Raising a lower bound a few Pauli strings at a time: one C=Se bond of selenoformaldehyde with the three bonds at C each 8° out of plane

Selenoformaldehyde (CH₂Se, SMILES C=[Se]), with the three bonds at C each 8° out of plane. Bond lengths in Å: C–Se 1.74. We keep 4 electrons in 4 localized RHF/def2-SVP orbitals, and freeze the other 38. Filled in the mean field: 1 = σ(C–Se), 2 = π(C–Se). Empty: 3 = π*(C–Se), 4 = σ*(C–Se).

We keep only the states in which each of the orbital pairs (1, 4) and (2, 3) holds one up and one down electron. Each electron is then a qubit, which is 0 in the first orbital of its pair and 1 in the second. Qubits 1 and 2 are the pairs' up electrons, and 3 and 4 their down electrons. Leaving out states can only raise the energy, so a lower bound for these qubits is not one for the whole active space. In Pauli strings, with rounded coefficients in millihartree and without its constant or any very small terms, H is defined as the average of this sum and its image under the exchange of qubits 1 ↔ 3 and 2 ↔ 4:
43 X1 − 832 Z1 + 12 X2 − 223 Z2 + 127 X1X2 − 25 X1Z2 − 14 Y1Y2 + 12 Z1X2 − 10 Z1Z2 + 115 X1X3 + 24 X1Z3 + 20 Z1Z3 + 175 X1X4 − 42 X1Z4 + 25 Z1X4 + 7 Z1Z4 + 117 X2X4 − 49 X2Z4 + 11 Z2Z4

E₀ is the lowest eigenvalue of this H. Its energy is linear in the moments, the expectation values of Pauli strings. As H is real, we can take the state to be real, so that strings with an odd number of Y's have moment zero. We also average the state over the exchange, so that a string and its image have the same moment. Minimizing ⟨H⟩ over all values of the moments that meet a chosen set of necessary conditions is a semidefinite program, and gives a lower bound (the moment or sum-of-squares hierarchy, or bootstrap).

The conditions that we impose are:
- Box bounds: every moment is within ±1.
- The square O†O has ⟨O†O⟩ ≥ 0 for every real combination O of the operators in a chosen basis, so that their moment matrix ⟨A†B⟩ is positive semidefinite. The basis can hold 1 and any string on one or two qubits, times i if it has an odd number of Y's. Products follow from X² = Y² = Z² = 1, XY = iZ, YZ = iX and ZX = iY. A moment enters the program when it first appears in H or in a condition, so a larger basis can bring new unknowns. So we test a candidate on the known part of its matrix, leaving out the operators whose products with it are new moments.

This H is small enough to diagonalize, so we do that first. To make a trial state, we take the main kets of the exact lowest state, and optimize and round their amplitudes. This trial state, which we don't normalize, gives an upper bound. Its kets give the qubits in order, with Z = 1 on 0 and Z = −1 on 1.
ψ = 200|0000⟩ − 44|0101⟩ − 13|0110⟩ − 13|1001⟩ − 12|1010⟩ + 7|0100⟩ − 7|1100⟩ + 7|0001⟩ − 7|0011⟩ + 4|1111⟩ + 2|1101⟩ + 2|0111⟩
Its energy is U ≈ −1075.707, and its correlation energy, counted from its first ket, is 49. By the gap we mean U minus the lower bound, and by a gain or loss a rise or fall of the lower bound. We also use E₀ to judge our progress and decide when to stop.

We start with these operators in the basis:
Basis: 1
The bound is then −1883.

At each step we look for single operators or small groups that would rule out the current minimizer, and shortlist them, mainly by cheap estimates that use ψ. We try each candidate by solving again, and keep the one that raises the bound most per operator. Those that we show or work through are picked afterwards: the winner, and a sample that favours large gains and violations. Choices are made before rounding, and ties or very near ties are broken arbitrarily. Gains, losses and computed bounds follow from the rounded gaps, so a very small gain or loss shows as zero. Moments, matrix entries, weights and other diagnostics are each rounded from unrounded values, so they can disagree in the last digits, or show as zero when small. Numbers are computed in floating point unless they are called proved. Proved bounds are rounded outwards, and the windows between them come from the printed numbers, as do percentages. By the minimizer we mean the optimal moments, taken near their analytic centre if they aren't unique.

The dual solution is a certificate: it writes ⟨H⟩ as the bound plus nonnegative terms, such as weighted squares. A term's slack is its value in ψ, so the slacks add up to the gap and show where the bound, or ψ, falls short. In a tight certificate, an operator's square can therefore have a large weight only if the operator nearly annihilates ψ. A certificate's split into squares isn't unique, so squares that we quote in different places can come from different splits.

Step 1. The gap is 807. We try 22 candidates, and show 10.
Terms with most slack, taking at most one from each block: 175(1 + ⟨X1X4⟩) has 157; 127(1 + ⟨X1X2⟩) has 123; 115(1 + ⟨X1X3⟩) has 102.
(a) The minimizer has ⟨X1⟩ = −1 (−0.01 in ψ; coefficient 43 in ⟨H⟩, counting every term with this moment), ⟨X2⟩ = −1 (0.05 in ψ; coefficient 12 in ⟨H⟩), ⟨X1X2⟩ = −1 (−0.03 in ψ; coefficient 127 in ⟨H⟩), ⟨X1X3⟩ = −1 and ⟨X1X4⟩ = −1. For O = X3 + X1X3 + X3X4 + 1,
⟨O†O⟩ = 4 + 4⟨X1⟩ + 2⟨X2⟩ + 2⟨X1X4⟩ + 2⟨X1X3⟩ + 2⟨X1X2⟩ = 4.00 − 4.00 − 2.00 − 2.00 − 2.00 − 2.00 = −8.00, against 3.6 in ψ.
Adding X3, X1X3 and X3X4 would constrain ⟨X1X4⟩, ⟨X1X2⟩, ⟨X1X3⟩, ⟨X1⟩ and ⟨X2⟩, whose box-bound terms have slack 157 + 123 + 102 + 43 + 13 = 438. They gain 237, though none of them helps alone.
(b) The minimizer has ⟨X2X4⟩ = −1 (−0.40 in ψ; coefficient 117 in ⟨H⟩). For O = X1Z3 + X2Z3 + Z3X4,
⟨O†O⟩ = 3 + 2⟨X1X2⟩ + 2⟨X1X4⟩ + 2⟨X2X4⟩ = 3.00 − 2.00 − 2.00 − 2.00 = −3.00, against 1.9 in ψ.
Adding X1Z3, X2Z3 and Z3X4 would constrain ⟨X1X4⟩, ⟨X1X2⟩, ⟨X2X4⟩, ⟨Z1X4⟩ and 2 more, whose box-bound terms have slack 157 + 123 + 70 + 26 + 36 = 412. They gain 244, though none of them helps alone.
Gains from other candidates: X1, X1X2 and X1Z4 → 108; X1X2 and X1X3 → 199; X1X2 and X2X3 → 199; Z1X3, X2X3 and X3X4 → 244; X1X4, Z1X4 and X3X4 → 239; Z1X4, X2X4 and X3X4 → 244; Z1X4, Z2X4 and X3X4 → 134; X2X3 and X3X4 → 201.
We keep X2X3 and X3X4. The new certificate has X2X3 in the square of X2X3 + 0.73 X3X4 + 1.09, with weight 81, and its cross terms with X2X3 supply all of the coefficient 117 of ⟨X2X4⟩ in ⟨H⟩.

Step 2. The gap is 606. We try 43 candidates, and show 13.
(a) The minimizer has ⟨X1X4⟩ = −0.76 (−0.11 in ψ; coefficient 175 in ⟨H⟩) and ⟨Z1⟩ = 1. For O = Z3 − 0.8 X2X3 − 1.3,
⟨O†O⟩ = 3.33 − 2.6⟨Z1⟩ + 2.08⟨X1X4⟩ = 3.33 − 2.60 − 1.58 = −0.85, against 0.56 in ψ.
Adding Z3 would constrain ⟨Z1⟩, whose box-bound term has slack 15. It gains 99.
(b) The minimizer has ⟨Z1X4⟩ = −1 (0.05 in ψ; coefficient 25 in ⟨H⟩). For O = X2Z3 + 0.8 X2X3 + 1.3,
⟨O†O⟩ = 3.33 + 2.6⟨Z1X4⟩ + 2.08⟨X1X4⟩ = 3.33 − 2.60 − 1.58 = −0.85, against 3.2 in ψ.
Adding X2Z3 would constrain ⟨Z1X4⟩, whose box-bound term has slack 26. It gains 23.
Gains from other candidates: X3 → 20; iY3 → 30; X1X3 → 53; X1Z3 → 22; Z1X3 → 43; iX2Y3 → 41; Z2X3 → 65; Z2X4 → 75; Z2Z4 → 10; X3Z4 → 46; Z3Z4 → 3.
We keep Z3. To see why Z3 and the constant go together, note that Z3|0000⟩ = |0000⟩. So this ket of ψ is annihilated by Z3 − 1. Its square averages to 0.036 in ψ, against 1.0 for Z3 alone. The new certificate has Z3 in the square of Z3 − 0.21 X2X3 − 0.15 X3X4 − 1, with weight 415.

Step 3. The gap is 507. We try 43 candidates, and show 9.
Terms with most slack: 115(1 + ⟨X1X3⟩) has 102; 49(1 − ⟨X2Z4⟩) has 45.
(a) The minimizer has ⟨Z1X2⟩ = −1 (0.05 in ψ; coefficient 12 in ⟨H⟩), ⟨Z1X4⟩ = −1 (0.05 in ψ; coefficient 25 in ⟨H⟩) and ⟨X2X4⟩ = −1 (−0.40 in ψ; coefficient 117 in ⟨H⟩). For O = Z1X3 + X2X3 + X3X4,
⟨O†O⟩ = 3 + 2⟨Z1X2⟩ + 2⟨Z1X4⟩ + 2⟨X2X4⟩ = 3.00 − 2.00 − 2.00 − 2.00 = −3.00, against 2.4 in ψ.
Adding Z1X3 would constrain ⟨Z1X4⟩, ⟨X1Z3⟩ and ⟨Z1X2⟩, whose box-bound terms have slack 26 + 24 + 13 = 63. It gains 47.
(b) The minimizer has ⟨X1X3⟩ = −1 (−0.11 in ψ; coefficient 115 in ⟨H⟩) and ⟨Z1⟩ = 1.00. For O = Z3 − X1X3 − 1.4,
⟨O†O⟩ = 3.96 − 2.8⟨Z1⟩ + 2.8⟨X1X3⟩ = 3.96 − 2.80 − 2.80 = −1.64, against 0.90 in ψ.
Adding X1X3 would constrain ⟨X1X3⟩, whose box-bound term has slack 102. It gains 107.
Gains from other candidates: X2 → 24; X3 → 54; X3, X1X3 and X3Z4 → 269; iY3 → 69; iY3, X1X3 and X3Z4 → 283; iY4 → 23; iX1Y3 → 101.
We keep X1X3.

Step 4. The gap is 400. We try 43 candidates, and show 10.
(a) The minimizer has ⟨Z1X2⟩ = −1 (0.05 in ψ; coefficient 12 in ⟨H⟩), ⟨Z1X4⟩ = −1 (0.05 in ψ; coefficient 25 in ⟨H⟩) and ⟨X2X4⟩ = −1 (−0.40 in ψ; coefficient 117 in ⟨H⟩). For O = iY3 − X2X3 − X3X4,
⟨O†O⟩ = 3 + 2⟨Z1X4⟩ + 2⟨Z1X2⟩ + 2⟨X2X4⟩ = 3.00 − 2.00 − 2.00 − 2.00 = −3.00, against 2.4 in ψ.
Adding iY3 would constrain ⟨X1⟩, ⟨Z1X4⟩, ⟨X1Z3⟩ and ⟨Z1X2⟩, whose box-bound terms have slack 43 + 26 + 24 + 13 = 106. It gains 82.
(b) The minimizer has ⟨X1Z2⟩ = 1 (0.00 in ψ; coefficient −25 in ⟨H⟩), ⟨X1Z4⟩ = 1 (0.01 in ψ; coefficient −42 in ⟨H⟩), ⟨X2Z4⟩ = 1 (0.08 in ψ; coefficient −49 in ⟨H⟩), ⟨X1X2⟩ = 0.08, ⟨X1X3⟩ = −0.14 and ⟨X1X4⟩ = −0.08. For O = Z2X3 − 0.6 X1X3 − 0.6 X3X4 − 0.6,
⟨O†O⟩ = 2.08 − 1.2⟨X1Z2⟩ − 1.2⟨X2Z4⟩ − 1.2⟨X1Z4⟩ + 0.72⟨X1X4⟩ + 0.72⟨X1X3⟩ + 0.72⟨X1X2⟩ = 2.08 (diagonal) − 3.70 (cross terms) = −1.62, against 1.8 in ψ.
Adding Z2X3 would constrain ⟨X2Z4⟩, ⟨X1Z4⟩ and ⟨X1Z2⟩, whose box-bound terms have slack 45 + 42 + 25 = 112. It gains 96.
Gains from other candidates: Z2 → 14; X3 → 54; iY3 and X3Z4 → 176; iZ1Y3 → 24; Z1Z3 → 39; iY2X3 → 80; iX3Y4 → 93; Z3Z4 → 14.
We keep Z2X3. The new certificate has Z2X3 in the square of X2X3 + 0.97 X3X4 − 0.42 Z2X3 + 0.84 + …, with weight 59, and its cross terms with Z2X3 supply all of the coefficient −49 of ⟨X2Z4⟩ in ⟨H⟩.

In tables, O combines the new operators, and perhaps some already in the basis, so that its square has a negative average at the minimizer.

Step 5. The gap is 304. We try 43 candidates, and show 9.
Terms with most slack: the square of X3X4 + 0.97 X2X3 − 0.42 Z2X3 + 0.41 X1X3 + … with weight 55 has 73; 43(1 + ⟨X1⟩) has 43; 20(1 + ⟨Z1Z3⟩) has 40.
The off-diagonal moments that lower the minimizer's energy most, relative to ψ, are ⟨X2X4⟩ = −1 (−0.40 in ψ; coefficient 117 in ⟨H⟩), ⟨X1⟩ = −1 (−0.01 in ψ; coefficient 43 in ⟨H⟩) and ⟨Z1X4⟩ = −1 (0.05 in ψ; coefficient 25 in ⟨H⟩).
add | O | ⟨O†O⟩ | in ψ | gain
X1 | X1 + 0.7 X1X3 + 0.7 | −0.91 | 1.8 | 20
Z1 | Z1 + Z3 − 1 | −3.0 | 1.0 | 39
X3 | X3 + X2X3 + X3X4 | −3.0 | 2.4 | 69
iY3 | iY3 − X2X3 − X3X4 | −3.0 | 2.4 | 80
Z1Z2 | Z2X3 + 0.7 Z1Z2 − 0.7 X1X3 | −0.82 | 2.0 | 13
Y1Y3 | X1X3 − 0.7 Y1Y3 − 0.7 Z2X3 | −0.82 | 3.3 | 10
Z2Z3 | Z3 − Z2Z3 − 1 | −3.0 | 1.0 | 14
iX3Y4 | iX3Y4 + 0.7 Z3 + 0.7 X3X4 | −0.82 | 0.59 | 97
iY3Z4 | Z3 − 0.7 iY3Z4 − 0.7 | −0.81 | 0.60 | 7
We keep iX3Y4. Note that iX3Y4|0000⟩ = −X3X4|0000⟩. So this ket of ψ is annihilated by iX3Y4 + X3X4. Its square averages to 0.21 in ψ, against 1.0 for iX3Y4 alone. The new certificate has iX3Y4 in the square of X3X4 + 0.9 iX3Y4 + 0.44 X2X3 + 0.06 Z3 + …, with weight 123, and its cross terms with iX3Y4 supply all of the coefficient −14 of ⟨Y1Y2⟩ in ⟨H⟩.

Step 6. The gap is 207.2. We try 47 candidates, and show 10.
(a) The minimizer has ⟨Z1X2⟩ = −1 (0.05 in ψ; coefficient 12 in ⟨H⟩), ⟨Z1X4⟩ = −1 (0.05 in ψ; coefficient 25 in ⟨H⟩), ⟨X1Z3⟩ = −1 (−0.01 in ψ; coefficient 24 in ⟨H⟩), ⟨X1X2⟩ = −0.04, ⟨X1X4⟩ = −0.07 and ⟨X2X4⟩ = −0.42. For O = iY3 − 0.7 X2X3 − 0.7 X3X4 − 0.6 X1X3,
⟨O†O⟩ = 2.34 + 1.4⟨Z1X4⟩ + 1.4⟨Z1X2⟩ + 1.2⟨X1Z3⟩ + 0.98⟨X2X4⟩ + 0.84⟨X1X2⟩ + 0.84⟨X1X4⟩ = 2.34 (diagonal) − 4.50 (cross terms) = −2.16, against 2.0 in ψ.
Adding iY3 would constrain ⟨X1⟩, ⟨Z1X4⟩, ⟨X1Z3⟩, ⟨Z1Z4⟩ and ⟨Z1X2⟩, whose box-bound terms have slack 43 + 26 + 24 + 13 + 13 = 119. It gains 79.0.
(b) For O = Z1X3 + 0.8 X2X3 + 0.8 X3X4,
⟨O†O⟩ = 2.28 + 1.6⟨Z1X2⟩ + 1.6⟨Z1X4⟩ + 1.28⟨X2X4⟩ = 2.28 − 1.60 − 1.60 − 0.54 = −1.46, against 1.9 in ψ.
Adding Z1X3 would constrain ⟨Z1X4⟩, ⟨X1Z3⟩, ⟨Z1X2⟩ and ⟨Z1Z2⟩, whose box-bound terms have slack 26 + 24 + 13 + 1 = 64. It gains 68.2.
Gains from other candidates: X1 → 20.2; iY1 → 13.4; Z2 → 30.3; iY4 → 31.8; Z1X4 → 15.1; X2Z4 → 0.7; Z2Z4 → 5.3; X3Z4 → 21.0.
We keep iY3. The new certificate has iY3 in the square of Z3 + 0.77 iY3 − 0.58 X2X3 − 1.06 + …, with weight 28, and its cross terms with iY3 supply all of the coefficient 43 of ⟨X1⟩ in ⟨H⟩.

Step 7. The gap is 128.2. We try 50 candidates, and show 7.
Terms with most slack: 20(1 + ⟨Z1Z3⟩) has 40; the square of iY3 − 0.56 Z2X3 − 0.47 X2X3 − 0.3 X1X3 + … with weight 14 has 38; 11(1 + ⟨Z2Z4⟩) has 22.
(a) The minimizer has ⟨X1Z3⟩ = −0.83 (−0.01 in ψ; coefficient 24 in ⟨H⟩), ⟨X1⟩ = 0.05 and ⟨Z1⟩ = 1.00. For O = Z3 − 0.8 X1Z3 − 1.3,
⟨O†O⟩ = 3.33 − 1.6⟨X1⟩ − 2.6⟨Z1⟩ + 2.08⟨X1Z3⟩ = 3.33 − 0.08 − 2.60 − 1.73 = −1.08, against 0.77 in ψ.
Adding X1Z3 would bring in the new moment ⟨Y1Y2X3⟩. It gains 13.4.
(b) The minimizer has ⟨Z1Z4⟩ = −0.86 (0.90 in ψ) and ⟨Z2⟩ = 0.91. For O = X3 + iY3 − Z2X3,
⟨O†O⟩ = 3 − 2⟨Z1⟩ − 2⟨Z2⟩ + 2⟨Z1Z4⟩ = 3.00 − 2.00 − 1.82 − 1.72 = −2.54, against 1.0 in ψ.
Adding X3 would constrain ⟨X2⟩, whose box-bound term has slack 13. It gains 57.1.
Gains from other candidates: Z1 → 39.8; X3, Z1X3 and iZ1Y3 → 99.0; Z1X2 → 3.8; Z1Z3 → 52.6; iY3X4 → 15.1.
We keep X3. Note that X3|0000⟩ = −iY3|0000⟩. So this ket of ψ is annihilated by X3 + iY3. Its square averages to 0.036 in ψ, against 1.0 for X3 alone. The new certificate has X3 in the square of Z3 + 0.63 X3 + 0.48 iY3 + 0.11 X3X4 − 0.03 X2X3 − 0.99 + …, with weight 134, and its cross terms with X3 supply all of the coefficient 12 of ⟨X2⟩ in ⟨H⟩.

Step 8. The gap is 71.1. We try 42 candidates, and show 9.
Terms with most slack: 20(1 + ⟨Z1Z3⟩) has 40; 11(1 + ⟨Z2Z4⟩) has 22.
Off the diagonal, the energy is lowered most by ⟨X1Z2⟩ = 0.49 (0.00 in ψ; coefficient −25 in ⟨H⟩), ⟨X2X4⟩ = −0.48 (−0.40 in ψ; coefficient 117 in ⟨H⟩) and ⟨X1Z3⟩ = −0.16 (−0.01 in ψ; coefficient 24 in ⟨H⟩).
add | O | ⟨O†O⟩ | in ψ | gain
Z1 | Z1 + Z3 − 1 | −2.9 | 1.0 | 39.8
Z1, Z1Z3 | Z1 + Z3 − Z1Z3 − 1 | −7.9 | 0.06 | 40.1
X4 | iX3Y4 + 0.9 Z3 + 0.8 X3X4 + 0.5 X4 − 0.8 | −0.13 | 0.35 | 1.6
Z1X3 | X3 + iY3 − Z1X3 | −2.9 | 1.0 | 41.2
Z1X3, iZ1Y3 | X3 + iY3 − Z1X3 − iZ1Y3 | −7.9 | 0.06 | 41.9
Z1Z3 | Z3 − Z1Z3 − 1 | −2.9 | 1.0 | 39.5
iX2Y3 | X3 + iY3 + X2X3 + iX2Y3 | −0.28 | 0.066 | 0.2
X3Z4 | X3Z4 + 0.9 iY3 + 0.9 Z2X3 | −2.2 | 1.3 | 24.3
iY3X4 | iY3X4 − 0.6 iX3Y4 + 0.5 X3X4 | −0.058 | 0.10 | 1.2
We keep Z1X3. Note that Z1X3|0000⟩ = X3|0000⟩. So this ket of ψ is annihilated by Z1X3 − X3. Its square averages to 0.036 in ψ, against 1.0 for Z1X3 alone. The new certificate has Z1X3 in the square of X3 − 0.69 Z1X3 − 0.64 X3X4 − 0.71 + …, with weight 26, and its cross terms with Z1X3 supply 23 of the coefficient 25 of ⟨Z1X4⟩ in ⟨H⟩.

Step 9. The gap is 29.90. We try 40 candidates, and show 7.
Terms with most slack: 11(1 + ⟨Z2Z4⟩) has 22; the square of X3X4 + 0.84 iX3Y4 − 0.73 Z2X3 + 0.62 X3 + … with weight 29 has 6.
(a) The minimizer has ⟨Z2Z4⟩ = −1 (0.97 in ψ) and ⟨Z2⟩ = 0.87. For O = X3 − Z2X3 − X3Z4,
⟨O†O⟩ = 3 − 4⟨Z2⟩ + 2⟨Z2Z4⟩ = 3.00 − 3.48 − 2.00 = −2.48, against 1.4 in ψ.
Adding X3Z4 would constrain ⟨Z2Z4⟩, whose box-bound term has slack 21.7. It gains 22.32.
(b) For O = Z3 − Z2Z3 − Z3Z4,
⟨O†O⟩ = 3 − 4⟨Z2⟩ + 2⟨Z2Z4⟩ = 3.00 − 3.48 − 2.00 = −2.48, against 1.4 in ψ.
Adding Z2Z3 and Z3Z4 would bring in the new moments ⟨Y1Y4⟩ and ⟨Y1Y2Z4⟩, and constrain ⟨Z2Z4⟩, whose box-bound term has slack 21.7. They gain 22.68, and separately they gain 0.14 and 5.04.
Gains from other candidates: Z2 and Z4 → 22.23; Z2, Z4 and Z2Z4 → 23.82; iY1X3 → 4.74; iZ2Y3 and iY3Z4 → 22.12; Z2Z4 → 1.85.
We keep X3Z4. Note that X3Z4|0000⟩ = X3|0000⟩. So this ket of ψ is annihilated by X3Z4 − X3. Its square averages to 0.21 in ψ, against 1.0 for X3Z4 alone. The new certificate has X3Z4 in the square of X3X4 + 0.83 iX3Y4 + 0.73 X3 − 0.51 X3Z4 + 0.6 + …, with weight 26, and its cross terms with X3Z4 supply −16 of the coefficient −25 of ⟨X1Z2⟩ in ⟨H⟩.

If a square averages to −v at the minimizer, forcing it up to zero should raise the bound by about kv²/2, where k is its stiffness. A new operator often gains more than that, since it allows other squares too. One extra solve gives the stiffness of every square: 1/k = gᵀ(∇²Φ)⁻¹g, where g is the gradient of that average with respect to the independent moments, and Φ = −μ Σ log det is the interior-point solver's barrier, summed over the blocks and scalar inequalities, at the central path's point with μ = gap/200. These estimates can be a poor guide, so we leave them out at steps where box bounds account for much of the gap, and out of a step's table, or its set of worked examples, if that has an estimate far above the gap.

Step 10. The gap is 7.58. We try 44 candidates, and show 8.
add | lowest eigenvector of the enlarged matrix | eigenvalue −v | eigenvector's square in ψ | k | kv²/2 | gain
Z1 | 0.4 Z3 + 0.4 Z1 − 0.1 X1X3 − 0.8 + … | −0.015 | 0.0073 | 21000 | 2.4 | 1.21
iY2 | 0.6 Z2X3 − 0.6 Z1X3 + 0.4 X3Z4 + 0.08 iY2 + … | −0.0060 | 0.19 | 4500 | 0.08 | 0.11
Z2 | 0.6 Z3 + 0.2 Z2 − 0.1 X3 − 0.8 + … | −0.013 | 0.017 | 23000 | 1.9 | 0.78
Z4 | 0.8 Z3 − 0.3 Z4 + 0.2 iX3Y4 − 0.5 + … | −0.019 | 0.025 | 9200 | 1.7 | 0.81
Z1X2 | 0.8 Z1X3 − 0.5 Z2X3 + 0.4 iY3 + 0.09 Z1X2 + … | −0.0090 | 0.060 | 4000 | 0.16 | 0.12
iZ2Y3 | 0.5 X3 + 0.5 iY3 − 0.5 Z2X3 − 0.5 iZ2Y3 + … | −0.10 | 0.018 | 1800 | 9.0 | 1.72
Y3Y4 | 0.7 X3X4 + 0.6 Y3Y4 + 0.3 X2X3 + 0.08 X1X3 + … | −0.073 | 0.018 | 3100 | 8.3 | 1.70
Z3Z4 | 0.5 Z3 + 0.3 Z3Z4 + 0.2 iX3Y4 − 0.8 + … | −0.026 | 0.022 | 8400 | 2.8 | 1.78
We keep Z3Z4. The new certificate has Z3Z4 in the square of X3X4 + 0.96 iX3Y4 + 0.13 Z3Z4 − 0.9 + …, with weight 74.

Step 11. The gap is 5.80. We try 22 candidates, and show 7.
Terms with most slack: the square of X3 + 0.58 X3X4 + 0.54 iX3Y4 − 0.31 X3Z4 + … with weight 49 has 3.4.
The minimizer has ⟨Z2Z4⟩ = 0.51 (0.97 in ψ), ⟨Z2⟩ = 0.87 and ⟨X2X4⟩ = −0.47. For O = Z2 − 0.5 Z2Z4 + 0.4 iY2X4 − 0.5,
⟨O†O⟩ = 1.66 − 2⟨Z2⟩ + 0.8⟨X2X4⟩ + 0.5⟨Z2Z4⟩ = 1.660 − 1.740 − 0.376 + 0.255 = −0.201, against 0.033 in ψ.
Adding Z2, iY2X4 and Z2Z4 would bring in 11 new moments, and give the enlarged matrix the lowest eigenvalue −0.12, whose eigenvector's square has stiffness 1200, which suggests a gain of 8.6, except that a gain can't exceed the gap. They gain 3.00, though none of them helps alone.
Gains from other candidates: Z1 → 0.56; Z2, Z4 and Z2Z4 → 2.05; iZ1Y3 → 0.61; Z2Z3, Y2Y4 and Z2Z4 → 1.72; Z2Z3 and Z2Z4 → 1.10; Y3Y4 → 0.40.
We keep Z2, iY2X4 and Z2Z4.

Step 12. The gap is 2.804. We try 49 candidates, and show 10.
Off the diagonal, the energy is lowered most by ⟨X1X3⟩ = −0.132 (−0.112 in ψ; coefficient 115 in ⟨H⟩), ⟨X1X4⟩ = −0.117 (−0.105 in ψ; coefficient 175 in ⟨H⟩), ⟨X2Z4⟩ = 0.12 (0.08 in ψ; coefficient −49 in ⟨H⟩) and ⟨X2X4⟩ = −0.417 (−0.404 in ψ; coefficient 117 in ⟨H⟩).
add | eigenvector | −v | in ψ | k | kv²/2 | gain
X1 | 0.7 X3 − 0.5 Z1X3 + 0.4 iY3 + 0.1 X1 + … | −0.017 | 0.017 | 7100 | 1.0 | 0.713
Z1 | 0.5 Z1 − 0.5 Z2 + 0.5 Z3 − 0.4 + … | −0.034 | 0.018 | 690 | 0.40 | 1.133
X2 | 0.7 Z2 − 0.3 Z2Z4 + 0.3 X3 + 0.1 X2 + … | −0.0082 | 0.010 | 3700 | 0.12 | 0.238
iX1Y3 | 0.6 X1X3 + 0.5 iX1Y3 + 0.5 Z2Z4 − 0.2 + … | −0.11 | 0.017 | 29 | 0.18 | 0.124
iY1X3 | 0.6 X1X3 + 0.5 iY1X3 + 0.4 Z2Z4 − 0.4 + … | −0.10 | 0.016 | 33 | 0.17 | 0.197
iZ1Y3 | 0.5 Z1X3 + 0.5 iZ1Y3 − 0.5 X3 − 0.5 iY3 + … | −0.044 | 0.016 | 2400 | 2.3 | 0.804
iY1Z4 | 0.7 Z1X3 − 0.6 X3 − 0.2 Z2Z4 + 0.2 iY1Z4 + … | −0.019 | 0.027 | 280 | 0.051 | 0.044
Y2Y3 | 0.6 X3X4 + 0.5 X2X3 + 0.4 iX3Y4 + 0.4 Y2Y3 + … | −0.055 | 0.0080 | 290 | 0.44 | 0.675
X2Z4 | 0.7 Z2 − 0.3 X3X4 + 0.07 X2Z4 − 0.4 + … | −0.0044 | 0.0089 | 11000 | 0.11 | 0.164
Y3Y4 | 0.6 X3X4 + 0.5 Y3Y4 + 0.2 X2X3 − 0.4 + … | −0.0054 | 0.0059 | 2100 | 0.031 | 0.200
We keep Z1.

Step 13. The gap is 1.671. We try 50 candidates, and show 8.
Terms with most slack: the square of X3X4 + 0.88 iX3Y4 + 0.41 X2X3 − 0.22 Z2X3 + … with weight 90 has 0.72.
add | eigenvector | −v | in ψ | k | kv²/2 | gain
X2, Z1X2 | 0.5 X3 + 0.5 Z1X2 − 0.5 X2 − 0.5 Z1X3 + … | −0.050 | 0.014 | 30 | 0.038 | 0.212
iX1Y2 | 0.6 Z2 + 0.4 Z1 + 0.06 iX1Y2 − 0.5 + … | −0.0021 | 0.0086 | 1000 | 0.002 | 0.032
iX1Y2, X2Z4 | 0.8 Z2 + 0.3 iY2X4 − 0.2 Z2Z4 − 0.5 + … | −0.0032 | 0.0068 | 24000 | 0.12 | 0.136
Z1X2 | 0.8 X3 + 0.5 iY3 − 0.2 Z1X3 + 0.1 Z1X2 + … | −0.0032 | 0.018 | 220 | 0.001 | 0.001
Z1Z2 | 0.4 Z1Z2 − 0.4 Z2 + 0.4 Z1 + 0.4 Z1X3 + … | −0.0033 | 0.016 | 27 | <0.001 | 0.000
Y2Y3 | 0.6 X3X4 + 0.6 X2X3 + 0.4 iX3Y4 + 0.4 Y2Y3 + … | −0.050 | 0.0071 | 220 | 0.28 | 0.513
X2X4 | 0.6 X2X4 + 0.5 iY2X4 − 0.4 Z3Z4 + 0.3 + … | −0.050 | 0.024 | 62 | 0.078 | 0.263
Y2Y4 | 0.5 Y2Y4 − 0.5 iY2X4 − 0.4 Z2Z4 − 0.3 Z2 + … | −0.084 | 0.018 | 34 | 0.12 | 0.407
We keep Y2Y3.

Step 14. The gap is 1.158. We try 48 candidates, and show 10.
add | eigenvector | −v | in ψ | k | kv²/2 | gain
Z4 | 0.6 Z4 − 0.6 Z3Z4 − 0.3 X3X4 + 0.3 + … | −0.0064 | 0.0035 | 1000 | 0.020 | 0.046
iX1Y2 | 0.5 X2X3 + 0.4 Y2Y3 − 0.09 iX1Y2 + 0.6 + … | −0.0024 | 0.0030 | 13000 | 0.037 | 0.269
iY1X2 | 0.6 Z2 − 0.4 Z1 + 0.04 iY1X2 − 0.5 + … | −0.0013 | 0.0059 | 32000 | 0.027 | 0.109
iX1Y3 | 0.6 X3X4 + 0.5 iX3Y4 − 0.5 iX1Y3 − 0.4 X1X3 + … | −0.022 | 0.0081 | 700 | 0.17 | 0.123
iY1X4 | 0.6 Z1 − 0.6 Z2 + 0.4 Z3Z4 + 0.1 iY1X4 + … | −0.014 | 0.0058 | 2200 | 0.22 | 0.136
Y1Y4 | 0.7 Z3 − 0.6 Z1 + 0.3 iX3Y4 − 0.1 Y1Y4 + … | −0.0067 | 0.0044 | 1500 | 0.034 | 0.030
iX2Y3 | 0.6 iX2Y3 + 0.6 Z1 + 0.4 X2X3 − 0.3 Y2Y3 + … | −0.033 | 0.013 | 200 | 0.11 | 0.104
iY2X3 | 0.6 iY2X3 + 0.6 Z1 + 0.4 X2X3 − 0.3 Y2Y3 + … | −0.032 | 0.012 | 240 | 0.12 | 0.394
iY2Z3 | 0.5 Z2 − 0.4 Z1 − 0.1 iY2Z3 − 0.4 + … | −0.0026 | 0.0062 | 2000 | 0.007 | 0.030
iZ2Y3 | 0.5 Z2 + 0.4 iZ2Y3 + 0.3 iY2X4 + 0.3 Z2X3 + … | −0.012 | 0.0065 | 1100 | 0.079 | 0.108
We keep iY2X3.

Step 15. The gap is 0.764. We try 50 candidates, and show 8.
Terms with most slack: the square of X2X3 + 0.79 X3X4 + 0.7 iY2X3 + 0.65 + … with weight 73 has 0.38.
add | eigenvector | −v | in ψ | k | kv²/2 | gain
iY2 | 0.6 Z2Z4 + 0.4 iY3 − 0.4 Z1 − 0.1 iY2 + … | −0.012 | 0.0033 | 780 | 0.056 | 0.153
Z4 | 0.7 Z4 + 0.4 Z2X3 − 0.3 Z1 − 0.3 X3Z4 + … | −0.018 | 0.0071 | 570 | 0.092 | 0.177
iX1Y2 | 0.6 Y2Y3 − 0.5 Z1 − 0.3 iY2X3 − 0.1 iX1Y2 + … | −0.0090 | 0.0021 | 2200 | 0.089 | 0.104
iZ1Y2 | 0.5 iY2X3 − 0.4 Z2 − 0.4 iY3 + 0.1 iZ1Y2 + … | −0.0053 | 0.0040 | 3200 | 0.045 | 0.132
iZ2Y3 | 0.5 iZ2Y3 − 0.3 iY2X3 + 0.3 Z2 + 0.3 Z3Z4 + … | −0.012 | 0.0068 | 890 | 0.064 | 0.188
X2X4 | 0.5 X2X4 + 0.4 iY2X4 + 0.4 X3 + 0.4 iY3 + … | −0.022 | 0.0042 | 330 | 0.080 | 0.083
iX2Y4 | 0.5 iX2Y4 + 0.5 X3Z4 − 0.4 Z2X3 − 0.4 iY2X4 + … | −0.028 | 0.0074 | 150 | 0.059 | 0.070
Z2X4 | 0.4 X3Z4 − 0.4 X2X3 − 0.3 Z2X3 − 0.08 Z2X4 + … | −0.0029 | 0.0073 | 3200 | 0.013 | 0.035
We keep iZ2Y3. The new certificate has iZ2Y3 in the square of iY2X3 + 0.8 X2X3 − 0.38 X3Z4 − 0.25 iZ2Y3 + …, with weight 32, and its cross terms with iZ2Y3 supply 16 of the coefficient 25 of ⟨Z1X4⟩ in ⟨H⟩.

Step 16. The gap is 0.576. We try 47 candidates, and show 6.
add | eigenvector | −v | in ψ | k | kv²/2 | gain
iY2 | 0.5 Z2Z4 − 0.4 Z1 + 0.4 iY3 − 0.2 iY2 + … | −0.0085 | 0.0012 | 580 | 0.021 | 0.049
Z1Z4 | 0.5 iX3Y4 + 0.5 X3X4 − 0.3 Z2Z4 + 0.3 Z1Z4 + … | −0.00082 | 0.0014 | 6200 | 0.002 | 0.005
iX2Y3 | 0.5 Y2Y3 + 0.5 Z2Z4 − 0.4 Z1 − 0.4 iX2Y3 + … | −0.0017 | 0.0029 | 5300 | 0.008 | 0.014
Z2Z3 | 0.6 Z2Z3 + 0.5 X2X3 − 0.4 X3Z4 − 0.3 Z2 + … | −0.0039 | 0.0022 | 2600 | 0.020 | 0.068
iX2Y4 | 0.5 iX2Y4 − 0.5 Z2X3 + 0.4 X3Z4 − 0.4 iY2X4 + … | −0.0070 | 0.0053 | 170 | 0.004 | 0.012
X2Z4 | 0.4 Z2Z4 − 0.4 Z1 + 0.1 X2Z4 − 0.4 + … | −0.0065 | 0.0019 | 1300 | 0.027 | 0.070
We keep X2Z4.

With 19 operators added, the bound is −1076.213 and the gap is 0.506. We stop here to keep the program small.

Putting every allowed operator into the basis would leave a gap of 0.257.

The sum-of-squares certificate for the conditions that we chose, rounded to rational numbers and verified in exact arithmetic, proves E₀ ≥ −1076.214. These are some of its main squares:
weight | operator | slack
370 | Z3 − 0.23 X2X3 − 0.21 iY2X3 − 1.06 + … | 0.21
51 | X2X3 + 0.68 X3X4 + 0.59 iY2X3 + 0.27 iX3Y4 + … | 0.20
16 | X3X4 + 0.99 iX3Y4 − 0.7 iY2X3 + 0.59 Z3Z4 + … | 0.07
10 | Z2 + 0.91 Y2Y3 − 0.69 iY2X3 − 1.26 + … | 0.03
0.66 | Z1 − 0.9 Z2Z4 + 0.88 iY3 + 0.49 X3 + … | 0.003

With the trial state, we have proved −1076.214 ≤ E₀ ≤ −1075.707, a window of 0.507, or 1.0% of ψ's correlation energy. Our earlier diagonalization gave E₀ ≈ −1075.964, so the lower bound is off by 0.250 and the upper by 0.257.